Exactly solvable pieces for the mixed-spin (1/2, 1) Heisenberg model on the pendant-spin simple cubic lattice, J = (1/4, 1)

Spins 1/2 (A sites) and 1 (B sites) sit on the infinite simple cubic lattice with one extra site hanging from every site. Its 3D cell has two sites (A, B), and A(1,0,0) is A shifted by (1,0,0) cells. Each cell's four bonds form two symmetry classes:
class 1, J₁ = 1/4: A–A(1,0,0), A–A(0,1,0), A–A(0,0,1) (making a connected net)
class 2, J₂ = 1: A–B (to the pendant sites, making dimers)
H = Σ J Sᵢ·Sⱼ counts each bond once, with ħ = 1. Bound the ground-state energy per site, e.

Decimal bounds are rounded outwards (lower ones down, upper ones up). Gaps and percentages come from the printed numbers.

Let cₖ be the mean of ⟨S·S⟩ over class k. The classes have 3/2 and 1/2 bonds per site, so e = (3/8)c₁ + (1/2)c₂. An operator inequality on a small piece, averaged over its symmetry copies, constrains c₁ and c₂ in any state. Minimizing e under such constraints gives a lower bound. A piece's sites are numbered as listed, and a sum of spins shares its letter with its quantum number.

Single bonds allow −3/4 ≤ c₁ ≤ 1/4 for spins 1/2 and 1/2 and −1 ≤ c₂ ≤ 1/2 for spins 1/2 and 1, so e ≥ −25/32, with the optimum c = (−3/4, −1).

Stars.
(a) On the two-arm star {A, A(1,0,0), B}, K = S₂+S₃ and T = S₁+K give S₁·K = (1/2)T(T+1) − (1/2)K(K+1) − 3/8, with minimum −5/4 at (K, T) = (3/2, 1) (next −3/4 at (1/2, 0), then 1/4 at (1/2, 1)). Its bonds 1–2 (class 1) and 1–3 (class 2) give c₁ + c₂ ≥ −5/4, which the last optimum's −7/4 violates.
By c₂ ≥ −1 and (a), e = (1/8)c₂ + (3/8)(c₁ + c₂) ≥ −1/8 − 15/32 = −19/32, now at c = (−1/4, −1).

Complete multipartite pieces.
(b) On the square {A, A(1,1,0), A(1,0,0), A(0,1,0)} (opposite corners first), K = S₁+S₂, L = S₃+S₄ and T = K+L give K·L = (1/2)T(T+1) − (1/2)L(L+1) − (1/2)K(K+1), with minimum −2 at (K, L, T) = (1, 1, 0) (next −1 at (1, 1, 1)). Its four bonds of class 1 give 4c₁ ≥ −2, which the last optimum's −1 satisfies.
They gain nothing, as c = (−1/4, −1) still satisfies the one inequality kept for these pieces.

Trial states give upper bounds.
Put B down and A up, reversing with each step along the first, second or third axis. Then 3 of 3 and 1 of 1 bonds are antiparallel, so c = (−1/4, −1/2) and e ≤ −11/32 = −0.34375.
On each antiparallel bond of class 2, with i up and j down, now apply exp(−2iθ SˣᵢSʸⱼ), and write s = sin θ, u = cos θ. These gates commute, and a partner of spin S shortens a site's mean spin by u^(2S). Summing 2S over a site's partners gives m = 2 (A) and 1 (B). With g = uᵐ⁻¹, a gated bond's ⟨S·S⟩ is multiplied by gᵢgⱼ + s(gᵢ + gⱼ), and any other's by u^(2S) for each partner that its ends don't share:
  c₁ = −(1/4)u⁴
  c₂ = −(1/2)u − (1/2)s − (1/2)su
At s = 0.61, c ≈ (−0.0986, −0.9429) and e ≤ −0.5084.
Or isolate the bond {A, B}, repeated in every cell. Rotation-averaged ground states make all other bonds vanish. So e ≤ (−1)/2 = −1/2 = −0.5.

Each row keeps the pieces above it, except in the last column. Gaps run from the exact fractions above to the −0.5084 of the gated state, relative to its magnitude.
pieces added | inequalities kept for these pieces (the strongest for each left side) | e ≥ | gap | e ≥ from these and single bonds
single bonds | 4 | −0.7813 | 54% | −0.7813
stars | 5 | −0.5938 | 17% | −0.5938
complete multipartite pieces | 1 | −0.5938 | 17% | −0.6875
The last column also rests on:
  for complete multipartite pieces, e = (1/2)c₂ + (3/32)(4c₁) ≥ −1/2 − 3/16 = −11/16
Of the inequalities kept in all rows together, four aren't printed above, as no bound in the table needs them.

So −0.5938 ≤ e ≤ −0.5084. The gated state leaves slack 0.0571 in c₂ ≥ −1 and 0.2085 in (a). Multiplied by 1/8 and 3/8, that is 8% and 92% of the gap of 0.0854. With e ≤ −0.5084, the inequalities above force −0.500 ≤ c₁ ≤ −0.022; c₂ ≤ −0.641. Separable pairs have c₂ ≥ −1/2, so there are entangled bonds in class 2.